Heat-bath dynamics of sequences of 4 letters with forbidden neighbours

Each site of an infinite chain holds one of a, b, c, d. There may be no string bc, bd, cb, cd, db, dc or dd. A configuration's weight has a factor 2 for each b, 2 for each c and 3 for each d. At rate 1 each site is redrawn given all the others. Bound the generator's gap Δ in equilibrium.

All bounds are rounded outwards (lower ones down, upper ones up). The percentage width comes from the printed bounds, as does the percentage after “at least”, which is rounded down.

Minus the generator is H = Σhᵢ, with projectors hᵢ = 1 − (conditional average over site i). In each context, with a dot for that site, the odds of a:b:c:d are
1:2:2:3 in a·a
1:2:0:0 in a·b b·a b·b
1:0:2:0 in a·c c·a c·c
Elsewhere its value is forced.
The moves connect all fillings of 2 or more sites, so only constants are invariant.

Path coupling gives Δ ≥ κ if a one-site difference between two copies always heals faster, by κ, than it spreads. The same update rule extends to forbidden configurations, so the copies may pass through those. The difference heals at rate 1, and spreads at the total variation by which it shifts a neighbour's law. When the site beyond is a, b, c, d, that is:
difference | either side | worst total
a/b | 5/8, 0, 2/3, 0 | 4/3
a/c | 5/8, 2/3, 0, 0 | 4/3
a/d | 7/8, 2/3, 2/3, 0 | 7/4
b/c | 2/3, 2/3, 2/3, 0 | 4/3
b/d | 2/3, 2/3, 0, 0 | 4/3
c/d | 2/3, 0, 2/3, 0 | 4/3
So κ = 1 − 7/4 = −3/4, which fails.

H² is H plus anticommutators, and only nearby ones can be negative. They obey {hᵢ,hⱼ} ≥ −c(hᵢ + hⱼ), with c the largest canonical correlation below 1 between the two sites, given the rest. The leading cases, one for each nonzero value:
context | joint weights | c²
a··a | [[1,2,2,3], [2,4,0,0], [2,0,4,0], [3,0,0,0]] | (9x − 4)(576x² − 313x + 36) = 0, x = 4/9
a··b | [[1,2,0,0], [2,4,0,0], [2,0,0,0], [3,0,0,0]] | 5/12
So c ≤ 2/3: H² ≥ (1 − 2c)H has coefficient −1/3 and fails.

The transfer matrix on a, b, c, d is [[1,2,2,3], [1,2,0,0], [1,0,2,0], [1,0,0,0]]. From (x − 2)(x³ − 3x² − 5x + 6) = 0 its top eigenvalue is 3.889, with left vector (1, 1.059, 1.059, 0.7714) and right (1, 0.5294, 0.5294, 0.2571). Unrounded, these give P(aa) = 0.111, P(ab) = 0.117, P(ac) = 0.117, P(ad) = 0.0855, P(ba) = 0.117, P(bb) = 0.124, P(ca) = 0.117, P(cc) = 0.124, P(da) = 0.0855, which add up to 1 before rounding.

Upper bounds. A test function Σₓe^(ikx)uₓ gives Δ ≤ f/S, its Dirichlet form over its variance, per site. Below, [w] is 1 where the string w occurs and 0 elsewhere. For u = [b] − [c] at k = 0, f sums probability × rate × |change|² over one direction of each move that contributes: (d→b) 0.08552 × 1/4 × 1; (d→c) 0.08552 × 1/4 × 1; a(b→a)a 0.05702 × 1/8 × 1; a(b→a)b 0.06037 × 1/3 × 1; a(c→a)a 0.05702 × 1/8 × 1; a(c→a)c 0.06037 × 1/3 × 1; a(c→b)a 0.05702 × 1/4 × 4; b(b→a) 0.1243 × 1/3 × 1; c(c→a) 0.1243 × 1/3 × 1. S is the Fourier sum of the covariances at all distances, and both come from unrounded values. The best few distinct bounds from each length of string, with k the best multiple of π/2 or π/3 for each u:
u | mean | covariance at distance 0, 1, … | k | S | f | Δ ≤
[a] | 0.431 | 0.245, −0.0750, 0.0422 | π | 0.544 | 0.148 | 0.273
[b] | 0.242 | 0.183, 0.0659, 0.0375 | 0 | 0.4571 | 0.1043 | 0.229
[a] − [d] | 0.346 | 0.397, −0.180, 0.0816 | π | 1.055 | 0.2229 | 0.212
[b] − [c] | 0 | 0.483, 0.249, 0.128 | 0 | 1.507 | 0.2371 | 0.158
[ad] | 0.0855 | 0.0782, −0.00731, 0.00965 | π | 0.124 | 0.0535 | 0.432
[bb] | 0.124 | 0.109, 0.0485, 0.0174 | 0 | 0.27819 | 0.12546 | 0.451
Optimizing u on 2, 3, 4, 5 sites (5, 16, 39, 105 parameters, 0.1 s) gives Δ ≤ 0.158, 0.13950, 0.13948, 0.13947 at k = 0.

Lower bounds. Let εₘ be the least nonzero level of m consecutive terms with the worst fixed boundary. Terms more than 1 apart commute, so their products are ≥ 0, and ‖h‖ ≤ 1. Squaring the block and adding its translates, as Knabe did, then gives Δ ≥ (mεₘ − 1)/(m − 1). Gosset and Mozgunov's weights j(m + 1 − j) on the terms give (28/27)(ε₆ − 3/28) at m = 6. A semidefinite program also finds a γ for which H² − γH splits into positive m-term pieces and positive distant products, so Δ ≥ γ.
m | largest matrix | εₘ ≥ | that boundary | Knabe | Gosset–Mozgunov | unknowns in the program | γ | seconds
2 | 9 | 1/3 | a…a | none | none | 12 | fails (≈ −0.33) | 0.03
3 | 25 | 0.2560 | a…a | none | none | 130 | 0.0834 | 0.1
4 | 64 | 0.2197 | a…a | none | 0.0234 | 1020 | 0.13853 | 1
5 | 169 | 0.1982 | a…a | none | 0.0605 | 7344 | 0.13901 | 70
6 | 441 | 0.1843 | a…a | 0.0211 | 0.0800 | – | not run | 0.3

So 0.13901 ≤ Δ ≤ 0.13947, a width of 0.33% of the upper bound. The level ε₆ exceeds Δ by at least 32%.